A correlation in the Ising ferromagnet on the square-centred square–octagon lattice

The infinite square-centred square–octagon lattice has sites A to E in each cell (x,y). The bonds are A–B, A–C, A–D, A–E(0,−1), B–C, B–D(−1,0), B–E, C–D, C–E, D–E and their translates, where a bare letter means cell 0. Each site has a spin + or −, and δᵢⱼ is 1 for equal spins and 0 otherwise. The Boltzmann weight has a factor (3/2)^δᵢⱼ for each bond. Up to a shift of the energy's zero, that is H = −ΣJσᵢσⱼ with βJ = 0.203. Bound ⟨δᵢⱼ⟩ on sites B and E, averaged over the lattice's symmetries, in any periodic Gibbs state.

Bounds are rounded outwards (lower ones down, upper ones up), and the gaps between them come from the printed numbers.

Averaging over lattice symmetries and reversing all spins keeps a state Gibbs. In a Gibbs state any finite set of free sites has Boltzmann probabilities given its boundary (the Dobrushin–Lanford–Ruelle equations), but the boundary's distribution is unknown. So any quantity's average lies between its least and greatest conditional mean, and terms that average to zero by symmetry may be added to it first. The tables give these conditional means, with one boundary state for each distinct row of means, and in each ⟨X⟩ is the wanted average.

Let site 0 = A be free, with the boundary 1 = B, 2 = C, 3 = D, 4 = E(0,−1). Take X = (δ₀₁ + δ₀₃)/2, Y = δ₀₂ and V = (δ₁₂ + δ₂₃)/2. By symmetry ⟨Y⟩ = ⟨V⟩.
boundary | odds +:− | X | Y | V | X + (2/7)(Y − V)
++++ | 81:16 | 81/97 | 81/97 | 1 | 535/679
+++− | 9:4 | 9/13 | 9/13 | 1 | 0.604
++−+ | 9:4 | 1/2 | 9/13 | 1/2 | 0.555
++−− | 1:1 | 1/2 | 1/2 | 1/2 | 0.500
+−++ | 9:4 | 9/13 | 4/13 | 0 | 0.780
+−+− | 1:1 | 1/2 | 1/2 | 0 | 0.643
X is least at ++−+, ++−− and +−+−, so ⟨X⟩ ≥ 1/2. X + (2/7)(Y − V) is greatest at ++++, so ⟨X⟩ ≤ 535/679.

Let sites 0 = A and 1 = B be free, with the boundary 2 = C, 3 = D, 4 = E(0,−1), 5 = D(−1,0), 6 = E. Take X = δ₀₁, Y = (δ₀₅ + δ₁₄)/2, V = (δ₃₄ + δ₅₆)/2 and W = (δ₀₃ + δ₁₆ + δ₃₆)/3. By symmetry ⟨Y⟩ = ⟨V⟩ and ⟨X⟩ = ⟨W⟩.
boundary | odds ++:+−:−+:−− | X | Y | V | W | X − (1/17)(Y − V) + (1/49)(X − W) | X + (1/9)(Y − V) + (1/11)(X − W)
+++++ | 729:144:144:64 | 0.734 | 0.808 | 1 | 0.872 | 0.742 | 0.700
++++− | 81:36:16:16 | 97/149 | 107/149 | 1/2 | 169/447 | 0.644 | 0.700
+++−+ | 81:36:16:16 | 97/149 | 129/298 | 1/2 | 121/149 | 0.652 | 0.629
+++−− | 81:81:16:36 | 117/214 | 149/428 | 1 | 93/214 | 0.587 | 0.484
++−+− | 9:4:4:4 | 13/21 | 1/2 | 0 | 1/3 | 0.595 | 971/1386
++−−+ | 9:4:4:4 | 13/21 | 8/21 | 0 | 47/63 | 0.594 | 0.650
++−−− | 9:9:4:9 | 18/31 | 1/2 | 1/2 | 12/31 | 0.585 | 0.598
+−++− | 9:4:4:4 | 13/21 | 13/21 | 0 | 37/63 | 0.58328 | 0.691
+−+−− | 9:9:4:9 | 18/31 | 13/31 | 1/2 | 2/3 | 0.584 | 0.564
+−−−− | 4:4:4:9 | 13/21 | 13/21 | 1 | 47/63 | 0.639 | 0.565
X − (1/17)(Y − V) + (1/49)(X − W) is least at +−++−, so ⟨X⟩ ≥ 0.5832. X + (1/9)(Y − V) + (1/11)(X − W) is greatest at ++−+−, so ⟨X⟩ ≤ 971/1386.

Let sites 0 = A, 1 = B and 2 = C be free, with the boundary 3 = D, 4 = E(0,−1), 5 = D(−1,0), 6 = E. Take X = δ₀₁ and Y = δ₃₆. By symmetry ⟨X⟩ = ⟨Y⟩.
boundary | X | Y | X + (1/13)(X − Y) | X + (2/21)(X − Y)
++++ | 77/109 | 1 | 0.684 | 1553/2289
+++− | 13/21 | 0 | 0.667 | 0.678
++−+ | 0.632 | 1 | 0.604 | 0.597
++−− | 117/214 | 0 | 63/107 | 0.599
+−−+ | 13/21 | 1 | 0.590 | 0.583
X + (1/13)(X − Y) is least at ++−−, so ⟨X⟩ ≥ 63/107. X + (2/21)(X − Y) is greatest at ++++, so ⟨X⟩ ≤ 1553/2289.

Using every such identity gives a linear program for the boundary states' probabilities. Each row below adds one set of free sites, which replaces any that it contains. Gaps are relative to |⟨δᵢⱼ⟩ − 1/2|, the distance from random states, which is 0.134 at the last row's midpoint.
region added | unknowns | ⟨δᵢⱼ⟩ ≥ | ⟨δᵢⱼ⟩ ≤ | gap | time
each single site | 10 | 0.500 | 0.752 | 188% | 0.02 s
A, C | 6 | 0.567 | 0.703 | 101% | <0.01 s
A, B | 16 | 0.589 | 0.679 | 67% | 0.02 s
E(0,−1), A | 30 | 0.589 | 0.679 | 67% | 0.02 s
A, B, C | 20 | 0.589 | 0.679 | 67% | 0.01 s
A, C, E | 25 | 0.609 | 0.663 | 40% | 0.02 s
A, B, C, D | 20 | 0.617 | 0.663 | 34% | 0.01 s
A, B, C, D, E | 18 | 0.617 | 0.663 | 34% | 0.01 s
A, B, C, D, E, A(0,1) | 20 | 0.627 | 0.640 | 9.7% | 0.02 s
A, B, C, D, E, A(0,1), C(0,1) | 20 | 0.627 | 0.640 | 9.7% | 0.03 s

In row 10, the range is [0.625, 0.650] from one region and its own symmetries alone, the same with identities between single sites and [0.627, 0.640] with those between pairs. The largest shifts, in total variation, that each neighbour alone can cause in a site's distribution sum to as much as 4×5/26 ≈ 0.769, so Dobrushin's criterion proves the Gibbs state unique. With the weight (3/2)^(δᵢⱼ) changed to w^(δᵢⱼ), row 10 gives [0.535, 0.537] at w = 8/7, [0.563, 0.565] at w = 5/4, [0.740, 0.804] at w = 2 and [0.867, 0.962] at w = 3.